Two-sided Dirac bounds for an inner electron in a screened Ba atom

In the continuum in three dimensions (ħ = c = 1, unit mass), the radial Dirac equations are G′ + κG/r = (1 + E − V)F and F′ − κF/r = (1 − E + V)G, with V = −0.409/(r(1 + 0.019r)²). This is a rounded one-electron model for Z = 56, with mc² taken as 511 keV. The less singular solution is taken at r = 0. Bound the lowest level above −1 for κ = −1 (1s1/2), κ = −2 (2p3/2) and κ = 1 (2p1/2). Errors are relative to the binding energy 1 − E.

Bounds are rounded outwards (lower ones down, upper ones up). Errors come from the printed numbers.

Eliminating F shows that Q = ∫[(G′ + κG/r)²/(1 + E − V) + (1 − E + V)G²] dr vanishes on an eigenfunction. Its denominator is positive for E > −1, as V ≤ 0. Completing the square with any guess y(r) for −F/G gives Q ≥ ∫(1 + y²)(L − E)G² dr, where L = V + (1 − y² + y′ − 2κy/r)/(1 + y²). So E ≥ inf L. Since Q falls as E rises, any G with Q < 0 at a trial energy under 1 puts a level below it (Talman's minimax). Averages are taken in G². From a simple start, and with coefficients from convex optimization, each step adds the term that does best and can be rounded and proved in interval arithmetic, with near ties going to the shorter formula. A few of the others, picked by rank, are compared with it, using unrounded and uncertified optima. The tables give L at a few radii, the lower bound's error, and the time to round and prove it. Errors are measured from the middle of a validated node count's interval.

Take κ = −1 (1s1/2). As V ≥ −0.409/r, E ≥ √(1 − 0.409²) ≥ 0.9125 (19%).
1. With y = 0.214, L = V + (0.954204 + 0.428/r)/1.045796 ≥ 0.9124, tightest at r = ∞.
2. Adding r/(10 + r) removes 94% of the error. That gain would be 98% as large with e^(−0.1r) and 30% with r/√(0.25 + r²). With y = 0.217 − 0.021r/(10 + r), y′ + 2y/r = 0.434/r − 0.042(15 + r)/(10 + r)² and L ≥ 0.92579, tightest at r ≈ 2.2.
3. Adding r e^(−0.1r) removes 98% of the error. That gain would be 99.9% as large with e^(−0.2r) and 33% with 1/(1 + r). With y = 0.21393 − 0.019r/(10 + r) + 0.001291r e^(−0.1r), y′ + 2y/r = 0.42786/r − 0.038(15 + r)/(10 + r)² + 0.0001291(30 − r)e^(−0.1r) and L ≥ 0.926682, tightest at r ≈ 1.2 and 4.7.
4. Adding r/√(25 + r²) removes 33% of the error. That gain would be 76% as large with r e^(−r) and 31% with r e^(−2r). With y = 0.213853 − 0.018r/(10 + r) + 0.0018r e^(−0.1r) − 0.002506r/√(25 + r²), y′ + 2y/r = 0.427706/r − 0.036(15 + r)/(10 + r)² + 0.00018(30 − r)e^(−0.1r) − 0.002506(75 + 2r²)/(25 + r²)^(3/2) and L ≥ 0.926688, tightest at r ≈ 1.4 and 5.9.
A node count gives 0.926699971 < E < 0.926699973.
step | L(0.5) | L(1.5) | L(3.1) | L(5.5) | L(10) | error | time
1 | 0.9283 | 0.9275 | 0.9268 | 0.9259 | 0.9245 | 20% | 20 ms
2 | 0.93184 | 0.92607 | 0.92603 | 0.92707 | 0.92843 | 1.2% | 90 ms
3 | 0.926748 | 0.926685 | 0.926691 | 0.926686 | 0.926901 | 0.025% | 0.2 s
4 | 0.926703 | 0.926688 | 0.926699 | 0.926689 | 0.926850 | 0.016% | 0.4 s
G = r e^(−0.44r) has ⟨V⟩ ≈ −0.1657745 and ⟨0.44²/(1.92718 − V)⟩ ≈ 0.0929528, whose sum is below −0.07282, so E ≤ 0.92718 (0.65%). G = r^0.91 e^(−0.405r) has ⟨V⟩ ≈ −0.1678657761 and ⟨(0.09/r + 0.405)²/(1.9267007 − V)⟩ ≈ 0.0945663862, whose sum is below −0.0732993, so E ≤ 0.9267007 (0.00099%). The Schrödinger equation gives about 0.93045, rest mass included, which these bounds exclude even without the node count.

Take κ = −2 (2p3/2). As V ≥ −0.409/r, E ≥ √(1 − (0.409/2)²) ≥ 0.9788 (120%).
1. With y = 0.104, L = V + (0.989184 + 0.416/r)/1.010816 ≥ 0.9785, tightest at r = ∞.
2. Adding r/(50 + r) removes 99.9% of the error. That gain would be 99.5% as large with e^(−0.02r). With y = 0.103342 − 0.041r/(50 + r), y′ + 4y/r = 0.413368/r − 0.082(125 + 2r)/(50 + r)² and L ≥ 0.990344, tightest at r ≈ 11.
3. Adding r e^(−0.05r) removes 97% of the error. That gain would be 99.9% as large with e^(−0.02r). With y = 0.10335 − 0.0388r/(50 + r) − 0.00005927r e^(−0.05r), y′ + 4y/r = 0.4134/r − 0.0776(125 + 2r)/(50 + r)² + 0.0000029635(r − 100)e^(−0.05r) and L ≥ 0.9903573, tightest at r ≈ 5.9 and 18.
A node count gives 0.990357730 < E < 0.990357731.
step | L(3) | L(7.2) | L(12) | L(19) | L(30) | error | time
1 | 0.9938 | 0.9918 | 0.9903 | 0.9886 | 0.9868 | 123% | 20 ms
2 | 0.990382 | 0.990352 | 0.990344 | 0.990364 | 0.990432 | 0.14% | 0.1 s
3 | 0.99035898 | 0.99035738 | 0.99035758 | 0.99035731 | 0.99036143 | 0.0045% | 0.2 s
G = r² e^(−0.19r) has ⟨V⟩ ≈ −0.02750562 and ⟨0.19²/(1.990387 − V)⟩ ≈ 0.01789187, whose sum is below −0.009613, so E ≤ 0.990387 (0.30%). G = r^1.88 e^(−0.181r) has ⟨V⟩ ≈ −0.028018201 and ⟨(0.12/r + 0.181)²/(1.9903624 − V)⟩ ≈ 0.018380560, whose sum is below −0.0096376, so E ≤ 0.9903624 (0.048%).

Take κ = 1 (2p1/2).
1. With y = 0.082 − 1.3/(0.5 + r), y′ − 2y/r = −0.164/r + 5.2(1 + 3r)/(r(1 + 2r)²) and L ≥ 0.9866, tightest at r ≈ 6.5 and ∞.
2. Adding 1/(20 + r) removes 93% of the error. That gain would be 98% as large with r/(50 + r). With y = 0.073 − 1.6/(0.5 + r) + 1.03/(20 + r), y′ − 2y/r = −0.146/r + 6.4(1 + 3r)/(r(1 + 2r)²) − 1.03(40 + 3r)/(r(20 + r)²) and L ≥ 0.98938, tightest at r ≈ 12 and ∞.
3. Adding r/√(25 + r²) removes 71% of the error. That gain would be 77% as large with r e^(−0.5r). With y = 0.125 − 1.747/(0.5 + r) + 1.276/(20 + r) − 0.05246r/√(25 + r²), y′ − 2y/r = −0.25/r + 6.988(1 + 3r)/(r(1 + 2r)²) − 1.276(40 + 3r)/(r(20 + r)²) + 0.05246(25 + 2r²)/(25 + r²)^(3/2) and L ≥ 0.989518, tightest at r ≈ 2.1, 6.4 and 16.
A node count gives 0.98957400 < E < 0.98957401.
step | L(3) | L(6.5) | L(11) | L(18) | L(30) | error | time
1 | 0.9993 | 0.9867 | 0.9881 | 0.9896 | 0.9901 | 29% | 0.1 s
2 | 0.98968 | 0.98947 | 0.98939 | 0.98946 | 0.98966 | 1.9% | 0.3 s
3 | 0.989693 | 0.989519 | 0.989531 | 0.989521 | 0.989588 | 0.54% | 0.5 s
G = r² e^(−0.21r) has ⟨V⟩ ≈ −0.0312988 and ⟨(3/r − 0.21)²/(1.98971 − V)⟩ ≈ 0.0210037, whose sum is below −0.01029, so E ≤ 0.98971 (1.3%). G = r^1.73 e^(−0.179r) has ⟨V⟩ ≈ −0.030788435 and ⟨(2.73/r − 0.179)²/(1.9895794 − V)⟩ ≈ 0.020367748, whose sum is below −0.0104206, so E ≤ 0.9895794 (0.052%).

Without the node counts, the best bounds above put E(−2) − E(−1) between 32.5285 and 32.5377 keV, and E(1) − E(−2) between −0.432 and −0.397 keV, which fixes the sign of this spin–orbit splitting.